Quantum bond vibrations in a C₂₀H₁₄ skeleton with two six-membered rings and two eight-membered rings

In a Su–Schrieffer–Heeger model without Coulomb terms, 20 π electrons in all, each of spin ½, move on 20 carbon atoms, bonded along 1–2–3–4–5–6–7–8–9–10–11–12–13–14–15–16–17–18–9, 1–20–19–12, 4–11, 10–15. The one-electron matrix h has −t on each of the 23 bonds, and each t is the coordinate of its own untruncated oscillator, with the potential (t − 1)²/κ and the quantum ω. In units of an unstrained bond's hopping, κ = 1 and ω = 0.05. Enclose the ground energy E, counted from the free oscillators' zero-point energy.

Bounds are rounded outwards (lower ones down, upper ones up), and both terms of a bond's energy are rounded so as to lower it. The tables' gaps come from the printed numbers.

At t = 1, det(x + h) = x²⁰ − 23x¹⁸ + 221x¹⁶ − 1161x¹⁴ + 3655x¹² − 7088x¹⁰ + 8348x⁸ − 5623x⁶ + 1883x⁴ − 221x² + 4. The occupied Hückel levels are −2.500, −2.046, −1.882, −1.616, −1.536, −1.342, −1.134, −0.875, −0.425, −0.148, which before rounding give −27.006. A Lewis structure that doubles 1–20, 2–3, 4–11, 5–6, 7–8, 9–18, 10–15, 12–19, 13–14, 16–17, at t = 2, gives E ≤ −10·3 = −30.

At any geometry the electrons' energy is at least −tr|X|, with X = h − μ, and tr|X| ≤ tr(A + XA⁻¹X)/2 for every matrix A > 0. That is quadratic in the t's, so H lies above a set of softened harmonic oscillators. For μ = 0 and a diagonal A, each atom adds −A/2. A bond gains −ct², with c the mean of 1/A on its two atoms, and its ground energy is −c/(1 − κc) + (ω/2)(√(1 − κc) − 1).
A = 2.5, as in McClelland's bound, gives E ≥ −20·1.25 − 23(0.6667 + 0.0057) = −40.4652. Better, take A = 2.4 on the 14 atoms with two bonds and 2.8 on the six atoms with three bonds:
ten bonds of type 2–2: c = 5/12, 1 − κc = 7/12, energy −0.7143 − 0.006
eight bonds of type 2–3: c = 65/168, 1 − κc = 103/168, energy −0.6311 − 0.0055
five bonds of type 3–3: c = 5/14, 1 − κc = 9/14, energy −0.5556 − 0.005
So E ≥ −(14·2.4 + 6·2.8)/2 − 10·0.7203 − 8·0.6366 − 5·0.5606 = −40.2988.

From above, relaxing the bonds to t = 1 + κp, with p the bond order, moves the levels to −3.87, −3.22, −3.03, −2.61, −2.45, −2.14, −1.82, −1.45, −0.84, −0.57, at an elastic cost of 8.618. From the unrounded levels, that determinant gives E ≤ −35.384, and mixing in states with one phonon and one electron–hole pair gives E ≤ −35.433 (50 ms). The unrounded levels' HOMO–LUMO gap goes from 0.296 to 1.139. The tables give upper minus lower bound relative to the upper bound's gain over Hückel, here 8.427. The choice A = |X|, with μ at the Fermi level, makes the inequality exact at one geometry. At the relaxed one its diagonal is 2.08, 2.13, 2.01, 2.38, 2.09, 2.12, 2.14, 2.08, 2.42, 2.41, 2.32, 2.40, 2.17, 2.13, 2.48, 2.11, 2.21, 2.11, 2.08, 2.14. The first two rows are worked above, and the last bound is a separate certificate with a full matrix A.
A | E ≥ | gap
a number | −40.4652 | 60%
by number of bonds | −40.2988 | 58%
|X| with every t ≈ 1.58 | no bound: the oscillators are unstable | undefined
|X| at the relaxed geometry | no bound: the oscillators are unstable | undefined
optimized (60 ms) | −35.624 | 2.3%

The optimized A leaves frequencies of 0.12 to 0.80 times ω. Against the determinant it loses 0.240, 1.7% of that in the potential's minimum and 98.3% in zero-point energy, while the phonon admixture gains 0.049. Uncertified:
bonds | Hückel p | relaxed t | mean t in the lower bound
1–2 | 0.73 | 1.87 | 1.81
1–20 | 0.51 | 1.34 | 1.39
2–3 | 0.54 | 1.38 | 1.43
3–4 | 0.67 | 1.82 | 1.76
4–5 | 0.57 | 1.41 | 1.43
4–11 | 0.30 | 1.25 | 1.28
5–6 | 0.67 | 1.83 | 1.80
6–7 | 0.59 | 1.42 | 1.44
7–8 | 0.69 | 1.84 | 1.82
8–9 | 0.52 | 1.39 | 1.39
9–10 | 0.46 | 1.48 | 1.48
9–18 | 0.62 | 1.70 | 1.68
10–11 | 0.60 | 1.56 | 1.55
10–15 | 0.49 | 1.54 | 1.54
11–12 | 0.60 | 1.68 | 1.65
12–13 | 0.56 | 1.56 | 1.55
12–19 | 0.43 | 1.31 | 1.34
13–14 | 0.72 | 1.75 | 1.75
14–15 | 0.55 | 1.53 | 1.52
15–16 | 0.58 | 1.54 | 1.54
16–17 | 0.68 | 1.74 | 1.73
17–18 | 0.65 | 1.58 | 1.59
19–20 | 0.77 | 1.89 | 1.85

one change | range of relaxed t | E ≥, relaxed A | E ≥, optimized A | E ≤ | gap
ω = 0.03 | as above | unstable | −35.530 | −35.414 | 1.4%
ω = 0.3 | as above | unstable | −36.731 | −35.638 | 13%
ω = 0.5 | as above | unstable | −37.536 | −35.774 | 20%
ω = 1 | as above | unstable | −39.351 | −36.045 | 37%
κ = 0.1 | 1.03 to 1.08 | −27.865 | −27.864 | −27.833 | 3.7%
κ = 0.2 | 1.06 to 1.16 | −28.722 | −28.721 | −28.664 | 3.4%
κ = 0.3 | 1.08 to 1.24 | −29.579 | −29.577 | −29.496 | 3.3%
κ = 1.2 | 1.30 to 2.08 | unstable | −37.383 | −37.170 | 2.1%
κ = 1.5 | 1.36 to 2.38 | unstable | −40.051 | −39.806 | 1.9%